Is there a gap in a qubit chain with the moves 0100 ↔ 1000, 0110 ↔ 1100 and 1101 ↔ 1110?

Each site of an infinite chain has the states |0⟩, |1⟩, and H = Σhᵢ, where hᵢ acts on 4 consecutive sites as P₁ + P₂ + P₃ + P₄, with orthogonal projectors on
P₁: |0100⟩ − 2|1000⟩
P₂: 2|0110⟩ − |1100⟩
P₃: 3|1101⟩ − |1110⟩
P₄: |0111⟩
Bound Δ, the infimum of the positive spectrum over all finite defects and domain walls between zero-energy states.

All bounds are rounded outwards (lower ones down, upper ones up). The percentage width comes from the printed bounds, as does the percentage after “at least”, which is rounded down.

The moves conserve the count N(1). Up to period 3, the repeating patterns on which no term acts are 0, 1 and 01.

Upper bounds. H maps a finite defect in such patterns only to other shapes and positions of it, and any positive level among these is at least Δ (z is the Bloch phase per step, tried at ±1). A search of hundreds of defects for low levels gave these examples:
- …111 0 111… only hops, in steps of 1. On it 10H = 20 − 3z − 3z⁻¹. At z = 1 this is 7/5.
- …000 111… cannot move. On it H = 1.
- …000 1 000… only hops, in steps of 1. On it 5H = 5 − 2z − 2z⁻¹. At z = 1 this is 1/5.
- …000 1 1010… reaches more than 1000 shapes. Keeping 3, 10, 40, 200, 1000 of them, always adding the narrowest neighbour (widths up to 4, 6, 10, 21, 46), and minimizing ⟨H²⟩/⟨H⟩, which ignores zero modes, gives Δ ≤ 0.943, 0.0960, 0.0198, 0.01145, 0.01145.

On 5 sites, h₁+h₂ splits the strings on which it acts into connected classes. Those with the lowest nonzero levels are:
00100 01000 10000: [[1,−2,0], [−2,5,−2], [0,−2,4]]/5, eigenvalues 0, 3/5, 7/5
00110 01100 10100 11000: [[4,−2,0,0], [−2,5,0,−2], [0,0,1,−2], [0,−2,−2,5]]/5, characteristic polynomial x(x − 1)(25x² − 50x + 17), eigenvalues 0, (5 − 2√2)/5, 1, (5 + 2√2)/5
00111 (and 2 more with this spectrum): 1
01101 01110 11001: [[17,−3,−4], [−3,11,0], [−4,0,2]]/10, characteristic polynomial (x − 1)(50x² − 100x + 9), eigenvalues (10 − √82)/10, 1, (10 + √82)/10
10110 11010 11100: [[8,0,−4], [0,9,−3], [−4,−3,3]]/10, characteristic polynomial x(50x² − 100x + 49), eigenvalues 0, (10 − √2)/10, (10 + √2)/10
11011 11101 11110: [[9,−3,0], [−3,10,−3], [0,−3,1]]/10, eigenvalues 0, 7/10, 13/10

On 7 sites, h₁+h₂+h₃+h₄ has these lowest classes:
0001101 0001110 0011001 0101001 0110001 1001001 1010001 1100001: [[17,−3,−4,0,0,0,0,0], [−3,11,0,0,0,0,0,0], [−4,0,10,0,−4,0,0,0], [0,0,0,2,−4,0,0,0], [0,0,−4,−4,18,0,0,−4], [0,0,0,0,0,2,−4,0], [0,0,0,0,0,−4,10,−4], [0,0,0,0,−4,0,−4,10]]/10, eigenvalues 0.000244, 0.0849, 0.607, 0.745, …
0010110 0011010 0011100 0110010 1010010 1100010: [[8,0,−4,0,0,0], [0,17,−3,−4,0,0], [−4,−3,13,0,0,0], [0,−4,0,10,0,−4], [0,0,0,0,2,−4], [0,0,0,−4,−4,10]]/10, characteristic polynomial 3125x⁶ − 18750x⁵ + 42625x⁴ − 45625x³ + 22880x² − 4345x + 18, eigenvalues 0.00424, 0.539, 0.648, 1.28, …
0011011 0011101 0011110 0110011 1010011 1100011: [[17,−3,0,−4,0,0], [−3,20,−3,0,0,0], [0,−3,11,0,0,0], [−4,0,0,10,0,−4], [0,0,0,0,2,−4], [0,0,0,−4,−4,10]]/10, characteristic polynomial (x − 1)(2500x⁵ − 15000x⁴ + 31925x³ − 28150x² + 8465x − 36), eigenvalues 0.00431, 0.626, 1, 1.33, …
1101111 1110111 1111011 1111101 1111110: [[19,−3,0,0,0], [−3,20,−3,0,0], [0,−3,10,−3,0], [0,0,−3,10,−3], [0,0,0,−3,1]]/10, eigenvalues 0.000557, 0.716, 1.28, 1.70, …

Lower bounds. Let εₘ be the least nonzero level of m consecutive terms with open ends. Terms more than 3 apart commute, so their products are ≥ 0, and ‖h‖ ≤ 1. Squaring the block and adding its translates, as Knabe did, then gives Δ ≥ (mεₘ − 3²)/(m − 3), which no length below makes positive. More flexibly, a semidefinite program makes Σᵢⱼhᵢhⱼ/(m − |i − j|) − γΣhᵢ/m + Y⊗1 − 1⊗Y ≥ 0 on the block, where Y acts on the excited states of m − 1 terms, within each class of strings that they connect. Over all translates Y cancels and only distant products are missing, so H² ≥ γH and Δ ≥ γ.
m | largest matrix | εₘ ≥ | in the class of | unknowns in Y | γ | seconds
4 | 11 | 0.000243 | 0001101 | 109 | fails (≈ −0.29) | 0.08
5 | 22 | 0.000243 | 00010110 | 391 | fails (≈ −0.087) | 0.2
6 | 40 | 0.000244 | 000101101 | 1341 | fails (≈ −0.0043) | 1
7 | 78 | 0.000244 | 0001010110 | 4550 | 0.01125 | 18
8 | 138 | 0.000244 | 00010101101 | – | not run | 0.1
9 | 274 | 0.000244 | 000101010110 | – | not run | 0.4

What mattered at m = 7. Each version of that inequality is limited by a worst block state (uncertified), whose products at distance 0, 1, … add up to about the best γ, in units of its energy. With Y = 0 it has ≈0, ≈0, ≈0, 1, 51, 5, 43% of its energy on successive terms, whereas Y forces equal shares.
version | % of its energy in the leading parts of h | products by distance | γ
Y = 0 | P₃: 56, P₄: 44 | 1.000, −0.152, −1.265, 0.067, ≈0, ≈0, ≈0 | none
no products beyond distance 3 | P₁: 54, P₂: 45, P₄: 1, the rest: <1 | 1.000, −0.205, −0.579, −0.241 | none
full | P₂: 54, P₁: 46, the rest: <1 | 1.0000, −0.3589, −0.6176, −0.0123, ≈0, ≈0, ≈0 | 0.01125

So 0.01125 ≤ Δ ≤ 0.01145, a width of 1.7% of the upper bound. The level ε₉ ≤ 0.000245, with 2, 12, 47, 39, <1, <1, ≈0, ≈0, ≈0% of its energy on successive terms (averaged over its degenerate states), lies at least 97% below Δ: the ends put it inside the bulk gap.